Exactly solvable pieces for the spin-3/2 Heisenberg model on the bilayer dice lattice, J = (1, 1/4, 1/4)

Spins 3/2 sit on the infinite bilayer dice lattice. Its 2D cell has six sites (A1, A2, B1 to B4), and B2(1,0) is B2 shifted by (1,0) cells. Each cell's 15 bonds form three symmetry classes:
class 1, J₁ = 1: A1–B2, A1–B2(1,0), A1–B2(0,1), A1–B3, A1–B3(−1,0), A1–B3(0,−1), A2–B1, A2–B1(1,0), A2–B1(0,1), A2–B4, A2–B4(−1,0), A2–B4(0,−1) (in a layer, making separate nets)
class 2, J₂ = 1/4: B1–B2, B3–B4 (rungs, making dimers)
class 3, J₃ = 1/4: A1–A2 (rungs, making dimers)
H = Σ J Sᵢ·Sⱼ counts each bond once, with ħ = 1. Bound the ground-state energy per site, e.

Decimal bounds are rounded outwards (lower ones down, upper ones up). Gaps and percentages come from the printed numbers.

Let cₖ be the mean of ⟨S·S⟩ over class k. The classes have 2, 1/3 and 1/6 bonds per site, so e = 2c₁ + (1/12)c₂ + (1/24)c₃. An operator inequality on a small piece, averaged over its symmetry copies, constrains c₁, c₂ and c₃ in any state. Minimizing e under such constraints gives a lower bound. A piece's sites are numbered as listed, and a sum of spins shares its letter with its quantum number.

Single bonds allow −15/4 ≤ c₁, c₂, c₃ ≤ 9/4, so e ≥ −255/32, with the optimum c = (−15/4, −15/4, −15/4).

Stars.
(a) On the four-arm star {B1, A2, B2, A2(−1,0), A2(0,−1)}, K = S₂+S₃+S₄+S₅ and T = S₁+K give S₁·K = (1/2)T(T+1) − (1/2)K(K+1) − 15/8, with minimum −21/2 at (K, T) = (6, 9/2) (next −9 at (5, 7/2), then −15/2 at (4, 5/2)). Its bonds 1–2, 1–4, 1–5 (class 1) and 1–3 (class 2) give 3c₁ + c₂ ≥ −21/2, which the last optimum's −15 violates.
(b) On the six-arm star {A1, B2, B3, B2(1,0), B2(0,1), B3(−1,0), B3(0,−1)}, K = S₂+…+S₇ and T = S₁+K give S₁·K = (1/2)T(T+1) − (1/2)K(K+1) − 15/8, with minimum −15 at (K, T) = (9, 15/2) (next −27/2 at (8, 13/2), then −12 at (7, 11/2)). Its six bonds of class 1 give 6c₁ ≥ −15, which the last optimum's −45/2 violates.
(c) On the seven-arm star {A1, A2, B2, B3, B2(1,0), B2(0,1), B3(−1,0), B3(0,−1)}, K = S₂+…+S₈ and T = S₁+K give S₁·K = (1/2)T(T+1) − (1/2)K(K+1) − 15/8, with minimum −69/4 at (K, T) = (21/2, 9) (next −63/4 at (19/2, 8), then −57/4 at (17/2, 7)). Its bonds 1–3, 1–4, 1–5, 1–6, 1–7, 1–8 (class 1) and 1–2 (class 3) give 6c₁ + c₃ ≥ −69/4, which the last optimum's −105/4 violates.
By (a), (b) and (c), e = (1/12)(3c₁ + c₂) + (1/4)(6c₁) + (1/24)(6c₁ + c₃) ≥ −7/8 − 15/4 − 23/32 = −171/32, now at c = (−5/2, −3, −9/4).

Complete multipartite pieces.
(d) On the square {A1, B1, A2, B2} (opposite corners first), K = S₁+S₂, L = S₃+S₄ and T = K+L give K·L = (1/2)T(T+1) − (1/2)L(L+1) − (1/2)K(K+1), with minimum −12 at (K, L, T) = (3, 3, 0) (next −11 at (3, 3, 1)). Its bonds 1–4, 2–3 (class 1), 2–4 (class 2) and 1–3 (class 3) give 2c₁ + c₂ + c₃ ≥ −12, which the last optimum's −41/4 satisfies.
They gain nothing, as c = (−5/2, −3, −9/4) still satisfies both inequalities kept for these pieces. The other is 4c₁ ≥ −12, from equal weights on the square {A1, A1(1,0), B3, B2(1,0)} (opposite corners first).

Trial states give upper bounds.
Put A2, B2 and B3 down and A1, B1 and B4 up in every cell. Then 12 of 12, 2 of 2 and 1 of 1 bonds are antiparallel, so c = (−9/4, −9/4, −9/4) and e ≤ −153/32 = −4.78125.
On each antiparallel bond of class 1, with i up and j down, now apply exp(−2iθ SˣᵢSʸⱼ), and write s = sin θ, u = cos θ. These gates commute, and a partner of spin S shortens a site's mean spin by u^(2S). Summing 2S over a site's partners gives m = 18 (A1, A2) and 9 (B1, B2, B3, B4). With g = uᵐ⁻¹, a gated bond's ⟨S·S⟩ is multiplied by gᵢgⱼ + s(gᵢ + gⱼ), and any other's by u^(2S) for each partner that its ends don't share:
  c₁ = −(9/4)u²⁵ − (9/4)su⁸ − (9/4)su¹⁷
  c₂ = −(9/4)u¹⁸
  c₃ = −(9/4)u³⁶
At s = 0.07, c ≈ (−2.4215, −2.1527, −2.0596) and e ≤ −5.1082.

Each row keeps the pieces above it, except in the last column. Gaps run from the exact fractions above to the −5.1082 of the gated state, relative to its magnitude.
pieces added | inequalities kept for these pieces (the strongest for each left side) | e ≥ | gap | e ≥ from these and single bonds
single bonds | 6 | −7.9688 | 56% | −7.9688
stars | 8 | −5.3438 | 4.6% | −5.3438
complete multipartite pieces | 2 | −5.3438 | 4.6% | −6.4063
The last column also rests on:
  for complete multipartite pieces, e = (1/24)c₂ + (1/24)(2c₁ + c₂ + c₃) + (23/48)(4c₁) ≥ −5/32 − 1/2 − 23/4 = −205/32
Of the inequalities kept in all rows together, five aren't printed above, as no bound in the table needs them.

So −5.3438 ≤ e ≤ −5.1082. The gated state leaves slack 1.0828 in (a), 0.4710 in (b) and 0.6614 in (c). Multiplied by 1/12, 1/4 and 1/24, that is 38%, 50% and 12% of the gap of 0.2356. With e ≤ −5.1082, single bonds and the lettered inequalities force −2.500 ≤ c₁ ≤ −2.342; −3.472 ≤ c₂ ≤ −0.173; c₃ ≥ −3.193. Separable pairs have c₁ ≥ −9/4, so there are entangled bonds in class 1.

Varying J₃ alone needs no new inequality. The bound is then a broken line:
J₃ | optimal c | e ≥
0 to 7/4 | (−5/2, −3, −9/4) | −21/4 − (3/8)J₃
7/4 to 2 | (−9/4, −15/4, −15/4) | −77/16 − (5/8)J₃